Casimir bounds for a Heisenberg magnet on an infinite chain of linked triangles

Site i has spin sᵢ and spin vector Sᵢ (ħ = 1). H is the sum of h over all shifts of the site numbers by multiples of 3. Enclose the ground-state energy per cell, e₀, for
  (a) h = 5S₁·S₂ + S₁·S₃ + 3S₂·S₃ + 3S₃·S₄, with spin 3/2 on sites 1 and 3; 1/2 on site 2
  (b) h = S₁·S₂ + 4S₁·S₃ + S₂·S₃ + 3S₃·S₄, with all spins 1/2
  (c) h = S₁·S₂ + S₁·S₃ + 4S₂·S₃ + 3S₃·S₄, with all spins 1

(a) Giving each term its own lowest eigenvalue, e₀ ≥ −25. Larger blocks can do better, and the addition of angular momenta solves some of them. Translates of a term count as the same term.

If the spins of two groups of sites add up to p ≥ q, the scalar product of their spin vectors is at least −q(p + 1). Allowing stars (a site with some of its neighbours), write h as the sum of the left sides in
  (3/2)S₄·(S₃ + S₅) ≥ −(3/2)·(3/2)·3 = −27/4
  S₄·(S₃ + S₅ + S₆) ≥ −(3/2)·(9/2) = −27/4
  (5/2)S₂·(S₁ + S₃) ≥ −(5/2)·(1/2)·4 = −5
  (1/2)S₃·(S₂ + S₄) ≥ −(1/2)·(3/2)·3 = −9/4
The shared terms add up: 3/2 + 1 + 1/2 = 3 for S₃·S₄; 3/2 + 1 + 5/2 = 5 for S₁·S₂; 5/2 + 1/2 = 3 for S₂·S₃. So e₀ ≥ −83/4 = −20.75.

Over all pairs of a group with total spin S, Σ Sᵢ·Sⱼ = [S(S+1) − Σ sᵢ(sᵢ+1)]/2. Allowing fully connected groups, write h as the sum of the left sides in
  (5/2)S₄·(S₃ + S₅) ≥ −(5/2)·(3/2)·3 = −45/4
  (3/2)S₂·(S₁ + S₃) ≥ −(3/2)·(1/2)·4 = −3
  (1/2)S₃·(S₂ + S₄) ≥ −9/4
  S₁·S₂ + S₁·S₃ + S₂·S₃ ≥ (3/4 − 2·(15/4) − 3/4)/2 = −15/4
Here 5/2 + 1/2 = 3 for S₃·S₄; 5/2 + 3/2 + 1 = 5 for S₁·S₂; 3/2 + 1/2 + 1 = 3 for S₂·S₃. So e₀ ≥ −81/4 = −20.25.

For an upper bound, take the state, repeated every six sites, with
  S₄ and S₃ + S₅ (spin 2) coupled to spin 1/2 up, with scalar product −9/2 and ⟨S₃ᶻ⟩ = 3/4, ⟨S₄ᶻ⟩ = −1/2, ⟨S₅ᶻ⟩ = 1/4
  S₇ and S₆ + S₈ (spin 2) coupled to spin 1/2 down, with scalar product −9/2 and ⟨S₆ᶻ⟩ = −3/4, ⟨S₇ᶻ⟩ = 1/2, ⟨S₈ᶻ⟩ = −1/4
In a group of sites at its largest spin p, Sᵢ acts as sᵢ/p times the group's spin, and an inner bond gives sᵢsⱼ. The moments follow from a rule: if spins p and q are coupled to total spin S with Sᶻ = S, the first has the mean z component [S(S+1) + p(p+1) − q(q+1)]/(2S + 2). A bond between separate factors of the state gives ⟨Sᵢᶻ⟩⟨Sⱼᶻ⟩. Two cells give e₀ ≤ [5·(−9/8) + (1/2)·(3/4) + 3·(−1/4)·(3/4) + 3·(−27/8) + 5·(−9/8) + (−1/2)·(−3/4) + 3·(1/4)·(−3/4) + 3·(−27/8)]/2 = −255/16 = −15.9375.

Hence −20.25 ≤ e₀ ≤ −15.9375, a gap of 27% of the trial energy's depth below the spectrum's mean (at 0). A ring of 6 sites gives −16.661 (uncertified).

(b) Term by term, e₀ ≥ −27/4.

Allowing stars, write h as the sum of the left sides in
  S₁·S₃ ≥ −(1/2)·(3/2) = −3/4
  S₄·(S₃ + S₆) ≥ −(1/2)·2 = −1
  S₄·(S₃ + S₅ + S₆) ≥ −(1/2)·(5/2) = −5/4
  S₃·(S₁ + S₂ + S₄) ≥ −5/4
Here 1 + 1 + 1 + 1 = 4 for S₁·S₃; 1 + 1 + 1 = 3 for S₃·S₄. So e₀ ≥ −17/4 = −4.25.

Allowing fully connected groups, write h as the sum of the left sides in
  3S₄·(S₃ + S₆) ≥ −3·(1/2)·2 = −3
  S₁·S₂ + S₁·S₃ + S₂·S₃ ≥ (3/4 − 3·(3/4))/2 = −3/4
Here 3 + 1 = 4 for S₁·S₃. So e₀ ≥ −15/4 = −3.75.

For an upper bound, take the state, repeated every three sites, with
  the singlet S₁·S₃ = −3/4
  S₂ᶻ = 1/2
This gives ⟨h⟩ = 4·(−3/4) = −3.

Hence −3.75 ≤ e₀ ≤ −3, a gap of 25% of the trial energy's depth below the spectrum's mean (at 0). A ring of 12 sites gives −3.313.

(c) Term by term, e₀ ≥ −18.

Allowing stars, write h as the sum of the left sides in
  S₂·(S₁ + S₃) ≥ −1·3 = −3
  2S₃·(S₂ + S₄) ≥ −2·1·3 = −6
  S₃·(S₁ + S₂ + S₄) ≥ −1·4 = −4
Here 1 + 2 + 1 = 4 for S₂·S₃; 2 + 1 = 3 for S₃·S₄. So e₀ ≥ −13.

Allowing fully connected groups, write h as the sum of the left sides in
  3S₃·(S₂ + S₄) ≥ −3·1·3 = −9
  S₁·S₂ + S₁·S₃ + S₂·S₃ ≥ (0 − 3·2)/2 = −3
Here 3 + 1 = 4 for S₂·S₃. So e₀ ≥ −12.

For an upper bound, take the state, repeated every six sites, with
  S₂ + S₄ (spin 2) and S₃ coupled to spin 1 up, with scalar product −3 and ⟨S₂ᶻ⟩ = ⟨S₄ᶻ⟩ = 3/4, ⟨S₃ᶻ⟩ = −1/2
  S₆ and S₅ + S₇ (spin 2) coupled to spin 1 down, with scalar product −3 and ⟨S₅ᶻ⟩ = ⟨S₇ᶻ⟩ = −3/4, ⟨S₆ᶻ⟩ = 1/2
Two cells give e₀ ≤ [(−3/4)·(3/4) + (−3/4)·(−1/2) + 4·(−3/2) + 3·(−3/2) + (3/4)·(−3/4) + (3/4)·(1/2) + 4·(−3/2) + 3·(−3/2)]/2 = −171/16 = −10.6875.

Hence −12 ≤ e₀ ≤ −10.6875, a gap of 12% of the trial energy's depth below the spectrum's mean (at 0). A ring of 9 sites gives −10.887.